3-state Potts model on the kagome lattice, with J₁, J₂, J₃, J₃′ and J₅

The infinite kagome lattice consists of the integer points (x, y) with x and y not both even, with metric R² = x² + xy + y². Each site has one of 3 colours s, and H = Σ J δ(sᵢ, sⱼ), counting each pair once, with couplings labelled by symmetry class.

class | R² | example | pairs per site
1 | 1 | (1,0) to (0,1) | 2
2 | 3 | (−1,0) to (0,1) | 2
3 | 4 | (0,1) to (2,1), a site at its midpoint | 2
3′ | 4 | (−1,0) to (1,0), no site at its midpoint | 1
5 | 9 | (0,1) to (3,1) | 2

Bound the ground-state energy per site, E₀, for (J₁, J₂, J₃, J₃′, J₅) = (12, 1, 1, 1, 2), (10, 7, 9, 1, 2) and (−20, 1, 7, 6, 4).

With spatial averages P = ⟨δ(sᵢ, sⱼ)⟩, the energy per site is E = 2J₁P₁ + 2J₂P₂ + 2J₃P₃ + J₃′P₃′ + 2J₅P₅. An inequality that holds in every state of a small cluster can be averaged over all the cluster's symmetry images. That makes it a linear constraint on these moments in any configuration, periodic or not. Below, a, b, c, … are the values on a cluster's sites, in order, and brackets give the classes of their pairs. Each step adds a constraint that the last optimum violates, and minimizes E again. The steps were picked from a wider search, with the final certificate known.

For (12, 1, 1, 1, 2), E = 24P₁ + 2P₂ + 2P₃ + P₃′ + 4P₅. Term by term, E ≥ 0 at the moments (P₁, P₂, P₃, P₃′, P₅) = (0, 0, 0, 0, 0).
On the 4-site cluster a (1,0), b (0,1), c (1,1), d (2,1) [ab, ac, bc, cd in class 1; ad in 2; bd in 3], unit weights give ⟨Σ N²⟩ = 4 + 8P₁ + 2P₂ + 2P₃ ≥ 4+1+1, or L₁ = −1 + 4P₁ + P₂ + P₃ ≥ 0. Here N is the total weight of the sites of one colour, and 3 integers with a given sum have the least Σ N² when as equal as possible. It was −1 at the last optimum; now linear programming gives E ≥ 2 at (0, 0, 1, 0, 0).
On the 5-site cluster a (0,−1), b (−1,0), c (1,0), d (−1,1), e (0,1), with [ab] for δ(a, b), add these lines, whose means follow the arrows:
  2([ab] + [bd] + [ce] + [de]) → 8P₁
  2[be] + [ac] + [ad] + [cd] → 5P₂
  2([ae] + [bc]) → 4P₃′
Over 3⁵ states the least sum is 3, so L₂ = −3 + 8P₁ + 5P₂ + 4P₃′ ≥ 0. It was −3, but (0, 3/5, 2/5, 0, 0) still reaches 2.
On a (0,−1), b (1,0), c (−2,1), d (0,1), e (1,1) [bd, be, de in 1; ab in 2; ac, cd in 3; ad in 3′; ae, bc in a further class 4, with R² = 7; ce in 5], weights −1, 2, 1, 1, 2 give ⟨Σ N²⟩ = 11 + 16P₁ − 4P₂ − 2P₃′ + 4P₅ ≥ 4+4+1, or L₃ = 1 + 8P₁ − 2P₂ − P₃′ + 2P₅ ≥ 0. It was −1/5; now E ≥ 16/7 at (1/56, 4/7, 5/14, 0, 0).
On a (1,0), b (−1,1), c (0,1), d (1,1), e (2,1) [ac, ad, bc, cd, de in 1; ab, ae in 2; bd, ce in 3; be in 5], unit weights give ⟨Σ N²⟩ = 5 + 10P₁ + 4P₂ + 4P₃ + 2P₅ ≥ 4+4+1, or L₄ = −2 + 5P₁ + 2P₂ + 2P₃ + P₅ ≥ 0. It was −3/56; now E ≥ 100/43 at (1/86, 25/43, 16/43, 0, 3/86).
On a (1,0), b (0,1), c (1,1), d (2,1), e (1,2) [ab, ac, bc, cd, ce, de in 1; ad, be in 2; ae, bd in 3], unit weights give ⟨Σ N²⟩ = 5 + 12P₁ + 4P₂ + 4P₃ ≥ 4+4+1, or L₅ = −1 + 3P₁ + P₂ + P₃ ≥ 0. It was −1/86; now E ≥ 7/3 at (0, 1/3, 2/3, 1/3, 0).
The certificate is E − 7/3 = (2/3)L₂ + (5/3)L₃ + (2/3)L₄ + (2/3)L₅, in which no term is negative. From above, a search of periodic cells suggests colour 1 where 2x + y ≡ 1 mod 4; colour 2 for 3; otherwise colour 3 (6-site cell). Per cell 0 of 12, 4 of 12, 8 of 12, 2 of 6 and 0 of 12 pairs are alike, which matches the optimum, so E₀ = 7/3.
Relative to the ordering energy (a uniformly random configuration’s energy minus this one’s), 11 − 7/3 = 26/3, the gap went 27%, 3.8%, 3.8%, 0.55%, 0.089%, 0, and dropping one constraint reopens it to 3.8% (L₂), 3.8% (L₃), 0.14% (L₄) or 0.089% (L₅). For general couplings the multipliers are (2J₃ + 2J₃′ − 2J₂)/3 on L₂, (8J₃ + 5J₃′ − 8J₂)/3 on L₃, (16J₂ − 16J₃ − 10J₃′ + 6J₅)/3 on L₄, (38J₃ + 20J₃′ − 32J₂ − 12J₅)/3 on L₅ and 2J₁ + 32J₂ − 38J₃ − 22J₃′ + 2J₅ on P₁. Varying J₃′ alone, the proof holds for 9/10 ≤ J₃′ ≤ 1.

For (10, 7, 9, 1, 2), E = 20P₁ + 14P₂ + 18P₃ + P₃′ + 4P₅. With L₁ to L₅, E ≥ 8 at (3/8, 0, 0, 0, 1/8).
On the rectangle a (1,0), b (0,1), c (2,1), d (1,2) [ab, cd in 1; ac, bd in 2; ad, bc in 3], unit weights give ⟨Σ N²⟩ = 4 + 4P₁ + 4P₂ + 4P₃ ≥ 4+1+1, or L₆ = −1 + 2P₁ + 2P₂ + 2P₃ ≥ 0. It was −1/4; now E ≥ 9 at (1/3, 1/6, 0, 0, 0).
On a (1,0), b (3,0), c (1,1), d (1,2) [ac, cd in 1; bc in 2; ad, bd in 3; ab in 3′], unit weights give ⟨Σ N²⟩ = 4 + 4P₁ + 2P₂ + 4P₃ + 2P₃′ ≥ 4+1+1, or L₇ = −1 + 2P₁ + P₂ + 2P₃ + P₃′ ≥ 0. It was −1/6; now E ≥ 55/6 at (1/3, 1/6, 0, 1/6, 0).
On a (1,−2), b (0,−1), c (2,−1), d (−1,0), e (1,0), f (−2,1), g (0,1), k (−1,2), add:
  3([ab] + [ce] + [df] + [gk]) + 2([bd] + [eg]) → 16P₁
  2([ac] + [be] + [dg] + [fk]) → 8P₂
  3([ad] + [ae] + [bc] + [bf] + [cg] + [dk] + [ek] + [fg]) → 24P₃
  2([bg] + [de]) → 4P₃′
Over 3⁸ states the least sum is 8, so L₈ = −2 + 4P₁ + 2P₂ + 6P₃ + P₃′ ≥ 0. It was −1/6; now E ≥ 28/3 at (1/3, 1/9, 1/18, 1/9, 0).
On a (1,0), b (−1,1), c (0,1), d (2,1) [ac, bc in 1; ab, ad in 2; cd in 3; bd in 5], unit weights give ⟨Σ N²⟩ = 4 + 4P₁ + 4P₂ + 2P₃ + 2P₅ ≥ 4+1+1, or L₉ = −1 + 2P₁ + 2P₂ + P₃ + P₅ ≥ 0. It was −1/18, but (1/3, 1/6, 0, 1/3, 0) still reaches 28/3.
On a (1,−1), b (1,0), c (−1,1), d (0,1), e (1,1), f (2,1), g (3,1), k (1,2), l (1,3), add:
  2([bd] + [fk]) + [ab] + [be] + [cd] + [de] + [ef] + [ek] + [fg] + [kl] → 12P₁
  2([bf] + [dk]) + [ad] + [bc] + [fl] + [gk] → 8P₂
  2([bk] + [df]) + [ae] + [ce] + [eg] + [el] → 8P₃
  [ak] + [bl] + [cf] + [dg] → 4P₅
Over 3⁹ states the least sum is 6, so L₁₀ = −3 + 6P₁ + 4P₂ + 4P₃ + 2P₅ ≥ 0. It was −1/3; now E ≥ 10 at (1/4, 1/6, 1/12, 1/6, 1/4).
The certificate is E − 10 = 2L₆ + L₈ + 2L₁₀. Take colour 1 at (3,0), (0,1), (1,3); colour 2 at (1,0), (3,1), (0,3); otherwise colour 3, with periods (2,2), (−2,4) (9-site √3×√3 cell). Per cell 9 of 18, 0 of 18, 0 of 18, 0 of 9 and 0 of 18 pairs are alike, and the moments are (1/2, 0, 0, 0, 0), so E₀ = 10.
Relative to the ordering energy, 19 − 10 = 9, the gap went 22%, 11%, 9.3%, 7.4%, 7.4%, 0, and dropping one constraint reopens it to 7.4% (L₆), 2.8% (L₈) or 7.4% (L₁₀). The simpler choice of colour 1 where 2x + y ≡ 1 mod 4; colour 2 for 3; otherwise colour 3 (6-site cell) has moments (0, 1/3, 2/3, 1/3, 0), so the certificate's nonzero terms are L₆ = 1, L₈ = 3 and L₁₀ = 1, and it lies 2·1 + 3 + 2·1 = 7 above the lower bound.

For (−20, 1, 7, 6, 4), E = −40P₁ + 2P₂ + 14P₃ + 6P₃′ + 8P₅. With L₁ to L₁₀, E ≥ −40 at (1, 0, 0, 0, 0).
On (0,1), (1,1), (2,1) [ab, bc in 1; ac in 3], weights 1, −1, 1 give ⟨Σ N²⟩ = 3 − 4P₁ + 2P₃ ≥ 1, or L₁₁ = 1 − 2P₁ + P₃ ≥ 0. It was −1; now E ≥ −26 at (1, 0, 1, 0, 0).
On (0,1), (1,1), (3,1) [ab in 1; bc in 3; ac in 5], weights 1, −1, 1 give ⟨Σ N²⟩ = 3 − 2P₁ − 2P₃ + 2P₅ ≥ 1, or L₁₂ = 1 − P₁ − P₃ + P₅ ≥ 0. It was −1; now E ≥ −22 at (2/3, 0, 1/3, 0, 0).
On (1,0), (−1,1), (0,1) [ac, bc in 1; ab in 2], weights 1, 1, −1 give ⟨Σ N²⟩ = 3 − 4P₁ + 2P₂ ≥ 1, or L₁₃ = 1 − 2P₁ + P₂ ≥ 0. It was −1/3; now E ≥ −64/3 at (2/3, 1/3, 1/3, 0, 0).
On a (1,−2), b (1,0), c (−2,1), d (1,1) [bd in 1; ab in 3; bc in 4; ac, ad, cd in 5], weights 1, −1, 1, 1 give ⟨Σ N²⟩ = 4 − 2P₁ − 2P₃ + 6P₅ − 2P₄ ≥ 1+1, or 1 − P₁ − P₃ + 3P₅ − P₄ ≥ 0. On the parallelogram a (3,0), b (0,1), c (3,2), d (0,3) [ac in 3; bd in 3′; ab, cd in 4; ad in 5; bc in a further class 7, with R² = 13], unit weights give ⟨Σ N²⟩ = 4 + 2P₃ + 2P₃′ + 2P₅ + 4P₄ + 2P₇ ≥ 4+1+1, or −1 + P₃ + P₃′ + P₅ + 2P₄ + P₇ ≥ 0. On a (1,0), b (−1,1), c (3,1), d (0,3) [ab in 2; ac, ad, bd, cd in 4; bc in a further class 8, with R² = 16], unit weights give ⟨Σ N²⟩ = 4 + 2P₂ + 8P₄ + 2P₈ ≥ 4+1+1, or −1 + P₂ + 4P₄ + P₈ ≥ 0. On a (1,0), b (1,1), c (4,1), d (1,4) [ab in 1; bc, bd, cd in 5; ac in 7; ad in 8], weights −1, 1, 1, 1 give ⟨Σ N²⟩ = 4 − 2P₁ + 6P₅ − 2P₇ − 2P₈ ≥ 1+1, or 1 − P₁ + 3P₅ − P₇ − P₈ ≥ 0. Adding these four with weights 6, 1, 1 and 1 cancels P₄, P₇ and P₈ and leaves L₁₄ = 5 − 7P₁ + P₂ − 5P₃ + P₃′ + 22P₅ ≥ 0. It was −1; now E ≥ −1072/51 at (35/51, 19/51, 19/51, 0, 1/17).
On (−1,0), (1,0), (0,1) [bc in 1; ac in 2; ab in 3′], weights 1, 1, −1 give ⟨Σ N²⟩ = 3 − 2P₁ − 2P₂ + 2P₃′ ≥ 1, or L₁₅ = 1 − P₁ − P₂ + P₃′ ≥ 0. It was −1/17; now E ≥ −692/33 at (2/3, 1/3, 1/3, 0, 1/22).
On a cluster of 11 sites, optimized weights (not listed), checked on all 3¹¹ states, give L₁₆ = 55 − 98P₁ + P₂ + 12P₃ + 72P₃′ + 44P₅ ≥ 0. It was −4; now E ≥ −1739/84 at (101/168, 17/84, 17/84, 1/56, 0).
On a (1,−2), b (−1,−1), c (0,−1), d (1,−1), e (2,−1), f (−1,0), g (1,0), k (−2,1), l (−1,1), m (0,1), o (1,1), p (−1,2), add:
  −4([ac] + [ad] + [bc] + [bf] + [cd] + [cf] + [de] + [dg] + [eg] + [fk] + [fl] + [gm] + [go] + [kl] + [lm] + [lp] + [mo] + [mp]) → −72P₁
  3([ab] + [ae] + [bk] + [eo] + [kp] + [op]) + [cg] + [cl] + [df] + [dm] + [fm] + [gl] → 24P₂
  [af] + [ag] + [bd] + [bl] + [ce] + [ck] + [do] + [em] + [fp] + [gp] + [km] + [lo] → 12P₃
  −2([cm] + [dl] + [fg]) → −6P₃′
  3([ak] + [ao] + [be] + [bp] + [ep] + [ko]) → 18P₅
Over 3¹² states the least sum is −36, so L₁₇ = 6 − 12P₁ + 4P₂ + 2P₃ − P₃′ + 3P₅ ≥ 0. It was −1/56; now E ≥ −5484/265 at (797/1325, 11/53, 269/1325, 24/1325, 0).
The certificate is E + 5484/265 = (3338/265)L₁₁ + (88/795)L₁₄ + (14/159)L₁₆ + (358/795)L₁₇ + (18/53)P₅. Take colour 1 at (3,−4), (0,−3), (6,−3), (−5,−2), (−1,−2), (−5,−1), (−4,−1), (1,−1), (2,−1), (−5,0), (1,0), (−6,1), (−5,1), (0,1), (1,1), (8,1), (−3,2), (3,2), (−3,3), (2,3), (3,3), (4,3), (−1,4), (3,4), (7,4), (−2,5), (−1,5), (5,5), (6,5), (7,5), (1,7); colour 2 at (1,−4), (5,−4), (3,−3), (4,−3), (5,−3), (−3,−2), (3,−2), (−1,−1), (0,−1), (−1,0), (5,0), (7,0), (−2,1), (−1,1), (4,1), (5,1), (6,1), (7,1), (1,2), (5,2), (0,3), (1,3), (8,3), (−3,4), (−3,5), (3,5), (4,5), (−1,6), (−2,7), (−1,7), (0,7); otherwise colour 3, with periods (12,−2), (2,10) (93-site √31×√31 cell). Per cell 108 of 186, 30 of 186, 30 of 186, 3 of 93 and 6 of 186 pairs are alike, and the moments are (18/31, 5/31, 5/31, 1/31, 1/31), so −5484/265 ≤ E₀ ≤ −626/31. The gap, (88/795)·(32/31) + (14/159)·(122/31) + (358/795)·(2/31) + (18/53)·(1/31) = 4114/8215, comes from L₁₄ = 32/31, L₁₆ = 122/31, L₁₇ = 2/31 and P₅ = 1/31. The search did not close it.
Relative to the ordering energy, −10/3 + 626/31 = 1568/93, the gap went 117%, 34%, 11%, 6.8%, 4.9%, 4.6%, 3.0%, 3.0%, and dropping one constraint widens it to 24% (L₁₁), 3.6% (L₁₄) or 4.6% (L₁₆). Dropping another loses only 0.048% (L₁₇) of that energy. The simpler choice of colour 1 at (−1,−2), (1,−1), (2,−1), (1,0), (0,1), (1,1), (5,2), (3,3), (4,3), (5,3), (−1,4), (3,4), (−2,5), (−1,5), (0,5); colour 2 at (3,−2), (−1,−1), (0,−1), (−1,0), (−2,1), (−1,1), (1,2), (0,3), (1,3), (2,3), (1,4), (5,4), (3,5), (4,5), (5,5); otherwise colour 3, with periods (8,0), (0,8) (48-site 4×4 cell) has moments (5/8, 1/4, 1/4, 1/16, 1/16), so the certificate's nonzero terms are L₁₄ = 17/16, L₁₆ = 17/4, L₁₇ = 1/8 and P₅ = 1/16, and it lies (88/795)·(17/16) + (14/159)·(17/4) + (358/795)·(1/8) + (18/53)·(1/16) = 1207/2120 above the lower bound.

The searches whose results were kept took 2 s.